A donor in an anisotropic sheet and a parabolic channel

The masses along x and y are 1 and 2. In effective atomic units H = ½p_x² + 0.25p_y² + 2.25y² − 1/r. Enclose E, the lowest level with odd parity under x → −x and even parity under y → −y, in the 2D continuum.

Bounds are rounded outwards (lower ones down, upper ones up). Gaps and percentages come from the printed numbers.

Without the attraction the spectrum starts at E₀ = 0.75, the zero-point energy of the well.

Lowering every inverse mass to 0.5 and dropping the harmonic term leaves a Coulomb level with n = 3/2, so E ≥ −1/(2·0.5·1.5²) ≥ −0.4445. The kinetic energy contains 0.25(p_x² + p_y²) and 0.25p_x². Each can take part of the charge, as a Coulomb problem in 2 and 1 dimensions with n ≥ 3/2 and 1. Shares in the ratio 1.125 : 0.5 give E ≥ −1/3.25 ≥ −0.3077. From above, the trial function r e^(−λr) with n, abs(m) = 3/2, 1 has ⟨H⟩ = 0.4375λ² − (2/3)λ + 2.8125/λ², and λ = 1.8 gives E ≤ 1.0856.

To prove E ≥ ε, show that H − ε has no negative eigenvalue. For a share t of the kinetic energy, write H − ε = [t(p² + λ²)/2 − 1/r] + W. The bracket is diagonal in the Sturmians, which are Coulomb functions with the common exponent λ and ⟨1/r⟩ = 1. Its entries are tλn − 1, with n = radial nodes + |m| + ½, so only the first few are negative. W is a sum of squares ‖Xψ‖². Projecting each Xψ on a few Sturmians can only lower it, and leaves a finite matrix (Bazley–Fox).

Take t = 0.5, λ = 0.88 and ε = −0.1937, so that W = 0.25p_x² + 2.25y² + 0.0001. Drop the last term, which is positive. Let c₁ to c₈ be ψ's coefficients on (n, abs(m)) = (3/2, 1), (5/2, 1), (7/2, 1), (7/2, 3), (9/2, 1), (9/2, 3), (11/2, 1), (11/2, 3). The bracket is nonnegative on all others, and on these it gives
  −0.34c₁² + 0.1c₂² + 0.54c₃² + 0.54c₄² + 0.98c₅² + 0.98c₆² + 1.42c₇² + 1.42c₈².
Projected on n ≤ 7/2, the term in p_x² adds
  0.2420(c₁ + (10√3/33)c₂ − (7√6/132)c₃ − (7√10/44)c₄ − (√10/44)c₅ − (√70/44)c₆)²
  + 0.3000(c₂ + (3√2/8)c₃ + (√30/120)c₄ − (√30/40)c₅ − (√210/40)c₆)²
  + 0.3094(c₃ + (√15/45)c₄ + (√15/5)c₅ + (√105/45)c₆)²
  + 0.1283(c₄ + (√7/7)c₆)²
  + 0.1100(c₅)²
  + 0.1100(c₆)².
The term in y² adds
  6.191(c₁ − √3 c₂ + (√6/2)c₃ − (7√10/10)c₄ − (√10/10)c₅ + (√70/10)c₆)²
  + 12.38(c₂ − (3√2/2)c₃ + (7√30/30)c₄ + (3√30/10)c₅ − (√210/6)c₆ − (√5/5)c₇ + (√210/15)c₈)².
The sum has the diagonal 6.09, 31.4, 65.9, 51.3, 35.3, 77.7, 3.90, 13.0. Eliminating c₈ down to c₁ gives the pivots 13.0, 1.69, 12.1, 1.93, 14.4, 1.45, 0.917, 0.0080. With no negative pivots, E ≥ −0.1937.

Now every square is projected on n ≤ N + 1 and abs(m) ≤ max abs(m) + 1. The upper bound is Rayleigh–Ritz's on n ≤ N, with its own λ, and both are checked in interval arithmetic.
N | max abs(m) | functions | λ | t | lower | upper | gap/binding | seconds, given λ
3/2 | 1 | 1 | 2.3 | 0.12 | 0.20 | 1.09 | 2.2 | 0.08
5/2 | 2 | 2 | 2.7 | 0.099 | 0.23 | 0.98 | 1.9 | 0.08
7/2 | 3 | 4 | 2.4 | 0.1 | 0.291 | 0.56 | 0.67 | 0.08
11/2 | 5 | 9 | 2.4 | 0.096 | 0.326 | 0.432 | 0.26 | 0.08
15/2 | 7 | 16 | 2.4 | 0.093 | 0.3384 | 0.381 | 0.11 | 0.08
21/2 | 10 | 30 | 3 | 0.067 | 0.3440 | 0.362 | 0.045 | 0.08
29/2 | 14 | 56 | 3 | 0.067 | 0.34620 | 0.3502 | 0.0099 | 0.09
41/2 | 18 | 108 | 4 | 0.042 | 0.346625 | 0.34749 | 0.0021 | 0.1
57/2 | 22 | 198 | 5 | 0.028 | 0.346687 | 0.34689 | 5.0e-4 | 0.2
81/2 | 28 | 378 | 6 | 0.02 | 0.3466993 | 0.346724 | 6.1e-5 | 0.5
111/2 | 36 | 684 | 8 | 0.012 | 0.3467005 | 0.3467022 | 4.2e-6 | 1
The binding energy obeys 0.4032978 ≤ E₀ − E ≤ 0.4032995, and relative gaps use its lower end. The earlier lower bounds fall short of the best upper one by 196% (heaviest mass), 162% (split charge) and 134% (the worked projection).

At N = 57/2 and ε = 0.346687, W = 0.486p_x² + 0.236|p_y − 3iy|² + 0.126y² + 0.011313. Without the term in p_x², the bound is −2.9; without |p_y − 3iy|², the bound is 0.327; without y², the bound is 0.326.

Keeping only the lowest angular momenta, at N = 57/2 and the same λ, with t searched afresh:
max abs(m) | its weight in ψ at N = 111/2 (uncertified) | lower | upper
1 | 0.7097 | 0.23 | 0.96
3 | 0.1989 | 0.326 | 0.54
5 | 0.0604 | 0.3379 | 0.423
7 | 0.0198 | 0.3430 | 0.380
9 | 0.0069 | 0.3451 | 0.362

The best Ritz function's moments (uncertified), with the first trial's in brackets, are ⟨1/r⟩ ≈ 0.728 (1.20), ⟨x²⟩ ≈ 4.30 (1.16), ⟨y²⟩ ≈ 0.158 (0.386), ⟨p_x²⟩ ≈ 0.645 (2.43) and ⟨p_y²⟩ ≈ 1.59 (0.810).

Other levels, bounded the same way:
sector | level | lower | upper | level − E ≥ | ≤
even in x, even in y | 1 | −2.6567 | −2.6552 | −3.0035 | −3.0019

Varying the coefficient of y²:
coefficient of y² | E₀ | binding at least | at most
0.36 | 0.3 | 0.36551 | 0.36554
1.44 | 0.6 | 0.39441 | 0.39442
2.25 | 0.75 | 0.40329 | 0.40330
5.76 | 1.2 | 0.42065 | 0.42090